Ising network of seven spins with a mode that reaches two spins

With Pauli matrices X, Y, Z, and no cut-off on the quanta, whose energy is the unit,
H = h + a†a + gV(a + a†), g = 0.4,
h = X₁ + X₂ + X₃ + X₄ + X₅ + X₆ + X₇ − 0.25(Z₁Z₂ + Z₁Z₇ + Z₂Z₃ + Z₃Z₄ + Z₃Z₆ + Z₄Z₅ + Z₅Z₆ + Z₆Z₇),
V = Z₁ + Z₃.
Enclose the lowest energy E.

Bounds are rounded outwards (lower ones down, upper ones up). Gaps come from the printed numbers.

h has the lowest level −7.1274. With |A|² = A†A, dropping |a + gV|² leaves h − 0.16V² ≥ −7.484, where
V² = 2 + 2Z₁Z₃.
The bound ignores the commutators
C = [h, V] = −2i(Y₁ + Y₃),
D = [V, C] = −4(X₁ + X₃),
C†C = 8 + 8Y₁Y₃.

Eigenstates have ⟨[H, Va]⟩ = ⟨(C − V)a − gV²⟩ = 0. Adding cg times this and its adjoint turns the square into |a + g(1 − c)V − gcC|², and leaves h − g²[(1 + c²)V² − c(1 − c)D + c²C†C]. Its lowest level, a lower bound on E for any c, is at least −7.360 at c = 0.15, −7.346 at 0.2, −7.345 at 0.25, −7.358 at 0.3 and −7.427 at 0.4 (near the best of eleven values tried, 50 ms in all). For c = 0.25 the operator is
h − 0.17V² + 0.03D − 0.01C†C = −0.42 + 0.88(X₁ + X₃) + X₂ + X₄ + X₅ + X₆ + X₇ − 0.25(Z₁Z₂ + Z₁Z₇ + Z₂Z₃ + Z₃Z₄ + Z₃Z₆ + Z₄Z₅ + Z₅Z₆ + Z₆Z₇) − 0.08Y₁Y₃ − 0.34Z₁Z₃.

The adiabatic bound works with the coordinate q = (a + a†)/2 instead. The zero-point energy of an oscillator of frequency κ gives a†a ≥ (1 − κ²)q² − (1 − κ)/2, and what is left can be minimized at each q. The lowest level of h + 0.8qV is concave in q, so it lies above its chords, and its slope is at most 1.6 in size. At q = 0, ±0.2, …, ±1 it is at least −7.128, −7.157, −7.242, −7.374, −7.546, −7.747. With κ = 0.6 the worst piece is −6.978 − 0.66q + 0.64q² − 0.2, at q ≈ 0.516, so E ≥ −7.349. A finer and wider grid gives −7.344 at κ = 0.6, and a coherent state at q = 0 gives E ≤ −7.127.

Ritz gives −7.242 with 1 quantum, −7.2612 with 2 and −7.264730 with 4. From below, E ≥ x if every 128×128 pivot Fₙ = h + n − x − (n + 1)g²VFₙ₊₁⁻¹V is positive, where a completed square shows Fₙ ≥ n/2 for large n. With that and Ritz at 15 quanta, E is in [−7.2647761, −7.2647760] (0.2 s). Relative to the shift from h's level (≈ 0.137) the gaps are 160% (square), 59% (commutator) and 58% (adiabatic).

uncertified means | h | V² | D | C†C
lowest level at c = 0 | −7.10 | 2.39 | 7.68 | 6.74
at c = 0.25 | −7.10 | 2.38 | 7.65 | 6.82
Ritz state, with ⟨a†a⟩ ≈ 0.082 | −7.02 | 2.31 | 7.36 | 7.81

As g varies, with the lower bounds on the left:
g | square | commutator (c) | adiabatic (κ) | E | coherent state
0.1 | −7.149 | −7.140 (0.2) | −7.143 (0.97) | [−7.135, −7.134] | −7.127
0.2 | −7.212 | −7.178 (0.2) | −7.178 (0.9) | [−7.158, −7.157] | −7.127
0.3 | −7.322 | −7.244 (0.2) | −7.245 (0.8) | [−7.199, −7.198] | −7.127
0.4 | −7.484 | −7.345 (0.25) | −7.344 (0.6) | [−7.265, −7.264] | −7.127
0.6 | −7.998 | −7.702 (0.25) | −7.777 (0.25) | [−7.536, −7.535] | −7.340
0.8 | −8.827 | −8.411 (0.2) | −8.677 (0.1) | [−8.256, −8.255] | −8.203